Three-spin clusters in a Heisenberg magnet on a graph of six sites and seven bonds

Site i has spin sᵢ and spin vector Sᵢ (ħ = 1). Enclose the lowest eigenvalue E₀ of
  (a) H = 5S₁·S₂ + 3S₁·S₃ + 3S₂·S₃ + 3S₃·S₄ + 3S₃·S₅ + 2S₄·S₆ + 2S₅·S₆, with all spins 1/2
  (b) H = 2S₁·S₂ + 3S₁·S₃ + S₂·S₃ + 2S₃·S₄ + 2S₃·S₅ + 2S₄·S₆ + 2S₅·S₆, with all spins 1/2
  (c) H = 3S₁·S₂ + 2S₁·S₃ + 2S₂·S₃ + 4S₃·S₄ + 4S₃·S₅ + 2S₄·S₆ + 2S₅·S₆, with all spins 1/2
  (d) H = 4S₁·S₂ + S₁·S₃ + S₂·S₃ + S₃·S₄ + S₃·S₅ + 4S₄·S₆ + 4S₅·S₆, with all spins 1/2

(a) Giving each term its own lowest eigenvalue, E₀ ≥ −63/4. On the doublets of three spins ½, the swaps 2Sᵢ·Sⱼ + ½ act as reflections in mirrors 60° apart. So a cluster with couplings u, v, w has the levels −(u + v + w)/4 ± R/2, with R² = u² + v² + w² − uv − uw − vw, and a quartet at (u + v + w)/4. Split H into these parts:
  2S₁·S₂ ≥ −3/2
  3S₁·S₂ + 3S₁·S₃ + 3S₂·S₃ has R² = 9 + 9 + 9 − 9 − 9 − 9 = 0, minimum −9/4
  3S₃·S₄ + 3S₃·S₅ has R² = 9 + 9 − 9 = 9, minimum −3
  2S₄·S₆ + 2S₅·S₆ has R² = 4 + 4 − 4 = 4, minimum −2
The shared terms add up: 2 + 3 = 5 for S₁·S₂. So E₀ ≥ −35/4 = −8.75.

For an upper bound, take the state with
  S₄ + S₅ (spin 1) and S₃ + S₆ (spin 1) coupled to spin 0, with scalar product −2
  the singlet S₁·S₂ = −3/4
In a group of sites at its largest spin p, Sᵢ acts as sᵢ/p times the group's spin, and an inner bond gives sᵢsⱼ. A bond between separate factors of the state gives ⟨Sᵢᶻ⟩⟨Sⱼᶻ⟩. This gives ⟨H⟩ = 5·(−3/4) + 3·(−1/2) + 3·(−1/2) + 2·(−1/2) + 2·(−1/2) = −35/4 = −8.75. The bounds meet, so E₀ = −35/4 = −8.75.

(b) Term by term, E₀ ≥ −21/2. Split H into these parts:
  2S₁·S₂ + 2S₁·S₃ + S₂·S₃ has R² = 4 + 4 + 1 − 4 − 2 − 2 = 1, minimum −7/4
  (1/2)S₁·S₃ + (1/2)S₃·S₄ has R² = 1/4 + 1/4 − 1/4 = 1/4, minimum −1/2
  (1/2)S₁·S₃ + (1/2)S₃·S₅ has R² = 1/4, minimum −1/2
  (3/2)S₃·S₄ + (3/2)S₃·S₅ has R² = 9/4 + 9/4 − 9/4 = 9/4, minimum −3/2
  2S₄·S₆ + 2S₅·S₆ has R² = 4, minimum −2
Here 2 + 1/2 + 1/2 = 3 for S₁·S₃; 1/2 + 3/2 = 2 for S₃·S₄, S₃·S₅. So E₀ ≥ −25/4 = −6.25.

For an upper bound, take 2a + 2b + c + d, where a = (1,2)(3,4)(5,6), b = (1,2)(3,5)(4,6), c = (1,3)(2,4)(5,6), d = (1,3)(2,5)(4,6) are products of singlets (↑↓ − ↓↑)/√2. Between two of them, Sᵢ·Sⱼ is −3/4 or 3/4 times the overlap if their bonds link i to j in an odd or even number of steps, and otherwise 0. So
  ⟨a|H|a⟩ = (3/4)(−2 − 2 − 2) = −9/2
  ⟨a|b⟩ = 1/2, ⟨a|H|b⟩ = (3/8)(−2 − 2 − 2 − 2 − 2) = −15/4
  ⟨a|c⟩ = 1/2, ⟨a|H|c⟩ = (3/8)(−2 − 3 + 1 − 2 − 2) = −3
  ⟨a|d⟩ = 1/4, ⟨a|H|d⟩ = (3/16)(−2 − 3 + 1 − 2 − 2 − 2 − 2) = −9/4
  ⟨b|H|b⟩ = (3/4)(−2 − 2 − 2) = −9/2
  ⟨b|c⟩ = 1/4, ⟨b|H|c⟩ = (3/16)(−2 − 3 + 1 − 2 − 2 − 2 − 2) = −9/4
  ⟨b|d⟩ = 1/2, ⟨b|H|d⟩ = (3/8)(−2 − 3 + 1 − 2 − 2) = −3
  ⟨c|H|c⟩ = (3/4)(−3 − 2) = −15/4
  ⟨c|d⟩ = 1/2, ⟨c|H|d⟩ = (3/8)(−3 − 2 − 2) = −21/8
  ⟨d|H|d⟩ = (3/4)(−3 − 2) = −15/4
and ⟨H⟩ = [4·(−9/2) + 8·(−15/4) + 4·(−3) + 4·(−9/4) + 4·(−9/2) + 4·(−9/4) + 4·(−3) − 15/4 + 2·(−21/8) − 15/4]/[4 + 8·(1/2) + 4·(1/2) + 4·(1/4) + 4 + 4·(1/4) + 4·(1/2) + 1 + 2·(1/2) + 1] = −23/4 = −5.75.

Hence −6.25 ≤ E₀ ≤ −5.75, a gap of 8.7% of the trial energy's depth below the spectrum's mean (at 0). Numerically (uncertified) E₀ ≈ −5.7679, so the lower bound has 96% of the slack.

(c) Term by term, E₀ ≥ −57/4. Split H into these parts:
  S₁·S₂ ≥ −3/4
  2S₁·S₂ + 2S₁·S₃ + 2S₂·S₃ has R² = 4 + 4 + 4 − 4 − 4 − 4 = 0, minimum −3/2
  4S₃·S₄ + 4S₃·S₅ has R² = 16 + 16 − 16 = 16, minimum −4
  2S₄·S₆ + 2S₅·S₆ has R² = 4, minimum −2
Here 1 + 2 = 3 for S₁·S₂. So E₀ ≥ −33/4 = −8.25.

For an upper bound, take the state with
  S₃ + S₆ (spin 1) and S₄ + S₅ (spin 1) coupled to spin 0, with scalar product −2
  the singlet S₁·S₂ = −3/4
This gives ⟨H⟩ = 3·(−3/4) + 4·(−1/2) + 4·(−1/2) + 2·(−1/2) + 2·(−1/2) = −33/4 = −8.25. The bounds meet, so E₀ = −33/4 = −8.25.

(d) Term by term, E₀ ≥ −12. Split H into these parts:
  3S₁·S₂ ≥ −9/4
  S₁·S₂ + S₁·S₃ + S₂·S₃ has R² = 1 + 1 + 1 − 1 − 1 − 1 = 0, minimum −3/4
  S₃·S₄ + S₃·S₅ has R² = 1 + 1 − 1 = 1, minimum −1
  4S₄·S₆ + 4S₅·S₆ has R² = 16, minimum −4
Here 3 + 1 = 4 for S₁·S₂. So E₀ ≥ −8.

For an upper bound, take the state with
  S₄ + S₅ (spin 1) and S₃ + S₆ (spin 1) coupled to spin 0, with scalar product −2
  the singlet S₁·S₂ = −3/4
This gives ⟨H⟩ = 4·(−3/4) − 1/2 − 1/2 + 4·(−1/2) + 4·(−1/2) = −8. The bounds meet, so E₀ = −8.